Weighted clusters for the spin-1/2 Heisenberg model on the diamond lattice

Spins 1/2 sit on the infinite diamond lattice. Its 3D cell has two sites (A1, A2), and A2(1,0,0) is A2 shifted by (1,0,0) cells. Each cell's four bonds are equivalent, with J = 1: A1–A2, A1–A2(1,0,0), A1–A2(0,1,0), A1–A2(0,0,−1).
H = Σ J Sᵢ·Sⱼ counts each bond once, with ħ = 1. Bound the ground-state energy per site, e.

Bounds are rounded outwards (lower ones down, upper ones up), and a tiny safety margin can shift even round values. Unless stated otherwise, gaps and percentages come from the printed numbers.

Let c be the mean of ⟨S·S⟩ over the bonds. Then e = 2c. Adding angular momenta shows 4c ≥ −3/2 on a four-arm star (A1, A2, A2(1,0,0), A2(0,1,0), A2(0,0,−1)). Multiplying by 0.5 gives e ≥ −0.7500.

Any state bounds e from above. These repeat a unit along the given cell vectors, perhaps with commuting or disjoint gates on top, so that interval arithmetic can evaluate them on the infinite lattice.
optimized unit | repeated by | e ≤
two unentangled spins | (1,0,0) (0,1,0) (0,0,1) | −0.5 + 10⁻⁶
two spins with 4 commuting gates exp(−iθSᶻSᶻ), one a bond, in local axes | (1,0,0) (0,1,0) (0,0,1) | −0.6394
one 16-site cluster | (2,0,0) (1,0,2) (1,−2,0) | −0.5980
one 14-site cluster joined by three 4-site and one 2-site gate | (2,−1,0) (1,0,2) (0,2,1) | −0.6457

For Anderson's cluster bound, spread one cell's total coupling, 4 for c, over the matching terms in a cluster, to make an operator W. Averaged over its symmetry copies, ⟨W⟩ = 2e in the ground state, so e ≥ λ/2 for its lowest eigenvalue λ. The weights can be tuned, and other terms added with weights that cancel over equivalent places, since neither changes that average. These are six of 27 clusters tried with tuned weights, each the best trade-off of bound and simplicity in its size range, except III, picked as a weaker contrast:
I, A1 with its four neighbours: A1, A2, A2(1,0,0), A2(0,1,0), A2(0,0,−1)
II, a bond with its six neighbours: A1, A2, A1(−1,0,0), A1(0,−1,0), A1(0,0,1), A2(1,0,0), A2(0,1,0), A2(0,0,−1)
III, A1 with three of its four neighbours and six further sites: A1, A2(1,0,0), A2(0,1,0), A2(0,0,−1), A1(1,0,0), A1(0,1,0), A1(0,0,−1), A2(1,1,0), A2(1,0,−1), A2(0,1,−1)
IV, A1 with its four neighbours and six further sites: A1, A2, A2(1,0,0), A2(0,1,0), A2(0,0,−1), A1(−1,0,0), A1(0,−1,0), A1(0,0,1), A1(1,0,0), A1(0,1,0), A1(0,0,−1)
V, A1 with three of its four neighbours and nine further sites: A1, A2(1,0,0), A2(0,1,0), A2(0,0,−1), A1(1,0,0), A1(0,1,0), A1(0,0,−1), A1(1,−1,0), A1(−1,1,0), A1(1,0,1), A1(−1,0,−1), A1(0,1,1), A1(0,−1,−1)
VI, A1 with its four neighbours and nine further sites: A1, A2, A2(1,0,0), A2(0,1,0), A2(0,0,−1), A1(1,0,0), A1(0,1,0), A1(0,0,−1), A1(1,−1,0), A1(−1,1,0), A1(1,0,1), A1(−1,0,−1), A1(0,1,1), A1(0,−1,−1)

The table has certified lower bounds on e, with the number of free weights in brackets. The gap is from a row's best bound to the best trial state's energy, relative to that energy's magnitude, 0.6457.
cluster | sites | bonds | equal weights | tuned weights | added pair terms | added four-site terms | gap | seconds
I | 5 | 4 | −0.7501 | none free | none free | none free | 16% | <0.1
II | 8 | 7 | −0.7676 | −0.7501 (1) | −0.7501 (2) | −0.7501 (4) | 16% | 0.3
III | 10 | 12 | −0.7877 | none free | −0.7652 (1) | −0.7640 (3) | 18% | 0.2
IV | 11 | 10 | −0.8460 | −0.7342 (3) | −0.7085 (10) | −0.7074 (56) | 9.6% | 3
V | 13 | 12 | −0.7366 | −0.7230 (2) | −0.6866 (10) | −0.6845 (125) | 6.0% | 45
VI | 14 | 13 | −0.7473 | −0.7111 (3) | −0.6821 (14) | not run | 5.6% | 4
On VI, tuned weights close 36% of the gap from −0.7473 and added pair terms 29%. The 8 sites of II beat the 10 of III by 0.0139.

Number the sites of VI from 1 to 14. Each row's terms share its weight evenly.
for | terms | equal weight | mean in a ground state of that W | tuned weight
c | 1–2 | 4/13 | −0.565 | 0.4
c | 1–3, 1–4, 1–5 | 12/13 | −0.226 | 1.9
c | 3–6, 4–7, 5–8 | 12/13 | −0.402 | 0.6
c | 3–9, 3–11, 4–10, 4–13, 5–12, 5–14 | 24/13 | −0.402 | 1.1
Equal weights let c be −0.565 on 1–2 but −0.226 on the equivalent 1–3. Tuning gives these two terms the weights 0.40 and 0.63, and both means become −0.355 in a mixture of the tuned W's lowest states. For total Sᶻ = 1, 2, 3, 4, 5, W's lowest levels are −1.4226, −1.4226, −1.4226, −1.2865, −0.9193, and no other sector goes below the least of them. With these rounded weights, interval Cholesky factorization proves W ≥ −1.4227, so e ≥ −0.7114. The table's −0.7111 comes from a separate certificate, with the weights tuned to seven decimals.

That optimum still tells apart operators that the lattice makes equivalent. Added terms equalize the sets (a), (b) and (c) in turn, each the best of up to four tried, using ten of the eleven further free weights.
set | added terms | mean just before its turn | weight
(a) | S·S on 1–6, 1–7, 1–8 | 0.195 | −0.22
(a) | S·S on 1–9, 1–10, 1–11, 1–12, 1–13, 1–14 | 0.195 | −0.39
(a) | S·S on 2–3, 2–4, 2–5 | 0.229 | −0.539
(a) | S·S on 3–4, 3–5, 4–5 | 0.191 | 0.297
(a) | S·S on 6–7, 6–8, 7–8 | 0.228 | 0.037
(a) | S·S on 6–9, 6–11, 7–10, 7–13, 8–12, 8–14 | 0.250 | 0.51
(a) | S·S on 9–11, 10–13, 12–14 | 0.250 | 0.26
(a) | S·S on 9–14, 10–12, 11–13 | 0.228 | 0.045
(b) | S·S on 2–9, 2–10, 2–11, 2–12, 2–13, 2–14 | −0.245 | −0.414
(b) | S·S on 3–7, 3–8, 4–6, 4–8, 5–6, 5–7 | −0.204 | 0.2
(b) | S·S on 3–13, 3–14, 4–11, 4–12, 5–9, 5–10 | −0.205 | 0.214
(c) | S·S on 2–6, 2–7, 2–8 | −0.282 | −0.209
(c) | S·S on 3–10, 3–12, 4–9, 4–14, 5–11, 5–13 | −0.208 | 0.209
The four earlier weights are now 0.296, 1.664, 0.675, 1.365. With this rounding, W ≥ −1.3645, so e ≥ −0.6823, a gain of 0.0291. With unrounded weights, the three steps bring 85%, 6% and 9% of the gain. The table's −0.6821 comes from a separate certificate, with all 14 free weights tuned to seven decimals.

The best lower bound is the table's entry for VI with added pair terms, whose certificate isn't printed. So −0.6821 ≤ e ≤ −0.6457, which is 0.1457 to 0.1821 below the unentangled state's −0.5. Quantum Monte Carlo on 1024 sites at temperature 1/40 gives an uncertified −0.6557 ± 0.0001, 73% of the way from the lower bound to the upper.